Relaxation rate of a birth–death process with self-repressed production

A count n = 0, 1, 2, … rises by one at rate b(n) = 40/(n + 2) (self-repressed production) and falls by one at rate d(n) = 2n (decay). Bound the generator's gap Δ, with no cut-off on n.

Bounds are rounded outwards (lower ones down, upper ones up), and the constant B in Hardy's inequality is rounded up. Percentages come from the printed bounds.

For any observable f, the differences f(n+1) − f(n) decay under a tridiagonal matrix whose row n is −d(n), a(n) = b(n) + d(n+1), −b(n+1). Constants drop out, so its lowest level is Δ. A positive trial vector with successive ratios v(n) gives Chen's Barta-type bound Δ ≥ inf κ(n), κ = a(n) − d(n)/v(n−1) − b(n+1)v(n).
With v = 1, κ = (2n² + 10n + 52)/[(n + 2)(n + 3)], and runs 26/3, 16/3, 4, 10/3, 62/21, 19/7, …. Its infimum is the limit n → ∞, so Δ ≥ 2.
With v = 8/7, κ = (7n³ + 91n² + 162n + 1136)/[28(n + 2)(n + 3)], and runs 142/21, 349/84, 47/14, 263/84, 3.14, 3.25, …. Its least value is at n = 3, so Δ ≥ 263/84.

From π(n+1)/π(n) = b(n)/d(n+1), the equilibrium π runs 0.0046, 0.046, 0.152, 0.254, 0.254, 0.169, 0.081, 0.029, 0.0080, …, with median 4. Hardy's inequality gives Δ ≥ 1/(4B), where B is the largest product of a tail's probability and the resistance Σ1/(πb) between it and the median. From the unrounded π, the largest on each side are 0.2028 × 1.148 for n ≤ 2 and 0.1196 × 1.623 for n ≥ 6. So Δ ≥ 1/(4 × 0.233) ≥ 1.07.

To force κ ≥ x, take p(n) = b(n+1)v(n) from the pivots p(n) = a(n) − x − b(n)d(n)/p(n−1):
n | b | d | a | p at x = 3.29, rounded down | at 3.3, up
0 | 20 | 0 | 22 | 18.71 | 18.7
1 | 40/3 | 2 | 52/3 | 12.61 | 12.61
2 | 10 | 4 | 16 | 9.537 | 9.528
3 | 8 | 6 | 16 | 7.676 | 7.663
4 | 20/3 | 8 | 50/3 | 6.428 | 6.407
5 | 40/7 | 10 | 124/7 | 5.534 | 5.496
6 | 5 | 12 | 19 | 4.867 | 4.783
7 | 40/9 | 14 | 184/9 | 4.369 | 4.136
8 | 4 | 16 | 22 | 4.061 | 3.227
9 | 40/11 | 18 | 260/11 | 4.228 | 0.05296
10 | 10/3 | 20 | 76/3 | – | −1236
As p(9) ≥ (5/4)b(10), continue with v = 5/4. Then κ(10 + j) − 3.29 ≥ (40j³ + 1271j² + 12015j + 34276)/[100(j + 12)(j + 13)] ≥ 0, so Δ ≥ 3.29. The pivot −1236 shows that a finite block has a level at or below 3.3, so Δ ≤ 3.3.

The same two tests, with x optimized:
pivots kept | tail v | Δ ≥ | Δ ≤ | width over the best upper bound | seconds
2 | 8/7 | 3.13 | 14.1 | 333% | 0.07
4 | 7/6 | 3.14 | 6.53 | 103% | 0.08
6 | 9/8 | 3.270 | 4.06 | 24% | 0.08
7 | 11/10 | 3.2887 | 3.61 | 9.8% | 0.08
9 | 11/10 | 3.2916 | 3.323 | 0.95% | 0.08
11 | 11/10 | 3.29272 | 3.2941 | 0.042% | 0.08
13 | 11/10 | 3.29278 | 3.29282 | 0.0012% | 0.07

So 3.29278 ≤ Δ ≤ 3.29282, a width of 0.0012% of the upper bound. Hardy reaches 32% of that bound, and v = 8/7 reaches 95%. The test function n has ⟨b⟩/Var n ≈ 7.49/2.22, about 1.02 times that bound (uncertified).